Bounds on the lowest ²B₂ and ⁴B₂ levels of He₃H⁴⁺ (75° rhombus, R = 1.25 bohr)

Three electrons move in the continuum around fixed nuclei: He(1), He(2), H and He(3) go round a rhombus of side R, whose angle at He(1) is 75°, where R = 1.25. In atomic units Ĥ = h₁ + h₂ + h₃ + 1/r₁₂ + 1/r₁₃ + 1/r₂₃, with h = −∇²/2 − 2/r_He(1) − 2/r_He(2) − 1/r_H − 2/r_He(3). Energies omit the nuclear repulsion, 2·2/1.25 + 2·4/1.25 + 4/1.522 + 2/1.983 ≈ 13.237. The point group is C2v, with He(1) at (0, 0, 0.85), He(2) at (0, 0.76, −0.14), H at (0, 0, −1.13) and He(3) at (0, −0.76, −0.14). In each of the sectors ²B₂ (transforming like y) and ⁴B₂, the levels are E₀ ≤ E₁ ≤ …, with each multiplet counted once. Enclose E₀.

Bounds are rounded outwards (lower ones and ρ down, upper ones up). Percentage gaps come from the printed numbers.

The simplest bound unites the centres. With the hydrogen-like g_A = −∇²/2 − 7/r_A, h = (2/7)g_He(1) + (2/7)g_He(2) + (1/7)g_H + (2/7)g_He(3), so dropping the repulsion and filling each g's shells gives at least −55.125 for doublets (1s² 2s) and −36.75 for quartets (1s 2s 2p). The states of h below −1.13 are counted by the eigenvalues above 1 of its Birman–Schwinger kernel. Expanding that in 2024 Sturmians, with a bound on the rest, shows that eigenvalue number 30 is at most 0.973, so there are only 29: 12×a₁ + 7×b₂ + 7×b₁ + 3×a₂. Gaussian orbitals |i⟩ approximate those, and 5×a₁ + 3×b₂ + b₁ + a₂ more allow for correlation. Bounds on their residuals prove h ≥ Σ eᵢ|i⟩⟨i| − 1.13(1 − P), where P projects on all 39. These are the main ones used below, with their radius about the centre of charge, their mean inverse distance from each kind of centre (which shows where they sit) and their e:

orbital | √⟨r²⟩ | ⟨1/r_He(1)⟩ | ⟨1/r_He(2)⟩ | ⟨1/r_H⟩ | e
1a₁ | 0.890 | 1.33 | 1.25 | 0.78 | −6.471
1b₂ | 1.07 | 0.80 | 1.51 | 0.75 | −5.085
2a₁ | 1.14 | 1.67 | 0.94 | 0.86 | −4.850
1b₁ | 1.36 | 0.78 | 0.78 | 0.65 | −3.550
3a₁ | 1.5 | 0.74 | 0.90 | 1.32 | −3.319
4a₁ | 1.8 | 0.69 | 0.70 | 0.55 | −2.901
2b₂ | 1.7 | 0.76 | 0.71 | 0.59 | −2.689
1a₂ | 1.9 | 0.57 | 0.66 | 0.53 | −2.395
3b₂ | 2.3 | 0.47 | 0.63 | 0.50 | −2.298

Without repulsion a configuration has its bare energy, the sum of its e. Bazley's projection restores part of the repulsion: by Cauchy–Schwarz, 1/r₁₂ is at least the operator that is (Q r₁₂ Q)⁻¹ on a set Q of orbital pairs and 0 elsewhere. One use of it is to split Ĥ into pairs, as half the sum of hᵢ + hⱼ + 2/rᵢⱼ. Each term is then above −10.165 (³B₂) as a triplet and −11.030 (¹A₁) as a singlet. That gives (3/4)(−10.165 − 11.030) ≥ −15.897 for doublets, which have on average 3/2 pairs of each kind, and (3/2)(−10.165) ≥ −15.248 for quartets, whose three pairs are all triplets. With the three projected repulsions kept together, a state with an electron outside P is only known to lie above the other two electrons' bound plus that electron's −1.13. That is a ceiling on the bounds, at −11.936 − 1.13 = −13.066 for doublets and −10.848 − 1.13 = −11.978 for quartets. With all pairs in Q, the sectors with the lowest bounds are:

sector | lowest configuration | bare | configurations | E₀ ≥
²B₂ | (1a₁)² 1b₂ | −6.471 − 6.471 − 5.085 = −18.027 | 5108 | −15.426
²A₁ | (1a₁)² 2a₁ | −6.471 − 6.471 − 4.850 = −17.792 | 5332 | −15.219
²B₁ | (1a₁)² 1b₁ | −6.471 − 6.471 − 3.550 = −16.492 | 4768 | −14.124
²A₂ | (1a₁)² 1a₂ | −6.471 − 6.471 − 2.395 = −15.337 | 4552 | −13.282
⁴B₂ | 1a₁ 1b₂ 2a₁ | −6.471 − 5.085 − 4.850 = −16.406 | 2364 | −14.292
⁴A₂ | 1a₁ 1b₂ 1b₁ | −6.471 − 5.085 − 3.550 = −15.106 | 2200 | −13.089
⁴B₁ | 1a₁ 2a₁ 1b₁ | −6.471 − 4.850 − 3.550 = −14.871 | 2232 | −12.861
⁴A₁ | 1a₁ 2a₁ 3a₁ | −6.471 − 4.850 − 3.319 = −14.640 | 2343 | −12.732

The next bare energies in ²B₂ are 1a₁ 1b₂ 2a₁ at −16.406, (1a₁)² 2b₂ at −15.631 and (1a₁)² 3b₂ at −15.240. The next bare energies in ⁴B₂ are 1a₁ 1b₂ 3a₁ at −14.875, 1a₁ 1b₂ 4a₁ at −14.457 and 1a₁ 2a₁ 2b₂ at −14.010. With Q limited to pairs of the lowest orbitals (67 s in all), the ceiling and the first two levels' bounds are:

orbitals | ²B₂ ceiling | E₀ ≥ | E₁ ≥ | ⁴B₂ ceiling | E₀ ≥ | E₁ ≥
2 | −13.171 | −15.756 | −15.661 | −12.452 | −15.756 | −14.225
3 | −13.148 | −15.631 | −14.708 | −12.035 | −14.449 | −14.225
4 | −13.143 | −15.626 | −14.703 | −12.035 | −14.449 | −14.225
6 | −13.117 | −15.570 | −14.677 | −12.016 | −14.413 | −13.335
9 | −13.116 | −15.553 | −14.285 | −12.011 | −14.391 | −13.080
13 | −13.108 | −15.529 | −14.130 | −12.005 | −14.369 | −13.012
29 | −13.098 | −15.505 | −14.103 | −11.998 | −14.349 | −12.981
34 | −13.079 | −15.466 | −14.059 | −11.986 | −14.318 | −12.935
39 | −13.066 | −15.426 | −14.018 | −11.978 | −14.292 | −12.923

For a normalized ψ of K symmetrized correlated Gaussians, λ = ⟨Ĥ⟩ is an upper bound and r = (Ĥ − λ)ψ is the residual. If λ < ρ ≤ E₁, then (Ĥ − E₀)(Ĥ − ρ) ≥ 0, which gives Temple's E₀ ≥ λ − ‖r‖²/(ρ − λ). Even with half its kinetic energy, h is certified to stay above −8.6. So with T the electrons' kinetic energy and any s > 0, Ĥ + c ≥ (T + s)/2 for c = 25.8 + s/2. Dividing the product by Ĥ + c discounts the residual's short wavelengths, and gives the weighted bound E₀ ≥ λ − μ(ρ + c)/(ρ − λ) for a certified μ ≥ 2⟨r|(T + s)⁻¹|r⟩. Both norms are rounded up far enough to cover the rounding of λ.

²B₂ has ρ = −14.018, s = 5 and c = 28.3:

K | λ | ‖r‖² | μ | Temple's bound | weighted bound | seconds
2 | −14.911 | 15.3 | 0.557 | −32.1 | −23.820 | 0.3
4 | −15.131 | 12.4 | 0.292 | −26.3 | −18.878 | 0.6
8 | −15.232 | 8.66 | 0.160 | −22.37 | −17.115 | 1.3
16 | −15.294 | 6.91 | 0.0723 | −20.71 | −16.104 | 3.1
32 | −15.323 | 4.74 | 0.0324 | −18.96 | −15.678 | 8.9
64 | −15.335 | 2.74 | 0.0110 | −17.42 | −15.455 | 29
128 | −15.3391 | 1.62 | 0.00325 | −16.57 | −15.3743 | 100

In the last row ρ − λ = 1.3211, so the weighted bound subtracts 0.00325·14.282/1.3211 ≤ 0.0352.

⁴B₂ has ρ = −12.923, s = 5 and c = 28.3:

K | λ | ‖r‖² | μ | Temple's bound | weighted bound | seconds
2 | −13.808 | 17.2 | 0.597 | −33.3 | −24.181 | 0.2
4 | −14.071 | 12.5 | 0.243 | −25.0 | −17.326 | 0.5
8 | −14.174 | 10.6 | 0.134 | −22.65 | −15.822 | 1.2
16 | −14.231 | 7.23 | 0.0532 | −19.76 | −14.857 | 2.6
32 | −14.252 | 3.92 | 0.0190 | −17.21 | −14.472 | 8.1
64 | −14.2593 | 2.55 | 0.00570 | −16.17 | −14.3249 | 28
128 | −14.2615 | 1.41 | 0.00156 | −15.32 | −14.2795 | 100

In the last row ρ − λ = 1.3385, so the weighted bound subtracts 0.00156·15.377/1.3385 ≤ 0.0180.

Here are the lower bounds together. In brackets is each one's gap to the best upper bound, relative to the ionization energy (the ion's ground energy, from a separate trial function, less this level's upper bound: −11.895 + 15.339 = 3.444 for ²B₂) and the mean electron repulsion (2.064 for ⁴B₂).

method | ²B₂ | ⁴B₂
united centres | −55.125 (1155%) | −36.75 (1090%)
bare | −18.027 (78%) | −16.406 (104%)
pairs | −15.897 (16%) | −15.248 (48%)
Bazley, 39 orbitals | −15.426 (2.5%) | −14.292 (1.5%)
Temple | −16.57 (36%) | −15.32 (51%)
weighted | −15.3743 (1.0%) | −14.2795 (0.87%)
E₀ ∈ | [−15.3743, −15.3391] | [−14.2795, −14.2615]

⁴B₂ − ²B₂ is in [1.0596, 1.1128], and the first row whose bound on ⁴B₂ proves that order is "pairs". Adding at least 13.236 for the centres puts ²B₂ above −2.139, at least 3.861 above separated ground-state He⁺ + He⁺ + He⁺ + H⁺ (−2 − 2 − 2 = −6). Adding at least 13.236 for the centres puts ⁴B₂ above −1.044, at least 4.956 above separated ground-state He⁺ + He⁺ + He⁺ + H⁺. The lowest doublet is ²B₂, as the same methods give ²A₁ ≥ −15.219, ²B₁ ≥ −14.124 and ²A₂ ≥ −13.282. The lowest quartet is ⁴B₂, as the same methods give ⁴A₂ ≥ −13.089, ⁴B₁ ≥ −12.861 and ⁴A₁ ≥ −12.732. The last trial functions have these means, which are not bounds (Σ runs over the electrons or their pairs, and equivalent centres are averaged):

state | kinetic energy | r₁₂ | Σ1/rᵢⱼ | Σ1/r_He(1) | Σ1/r_He(2) | Σ1/r_H
²B₂ | 6.531 | 1.47 | 2.507 | 3.382 | 3.832 | 2.286
⁴B₂ | 7.756 | 1.64 | 2.064 | 3.667 | 3.594 | 2.372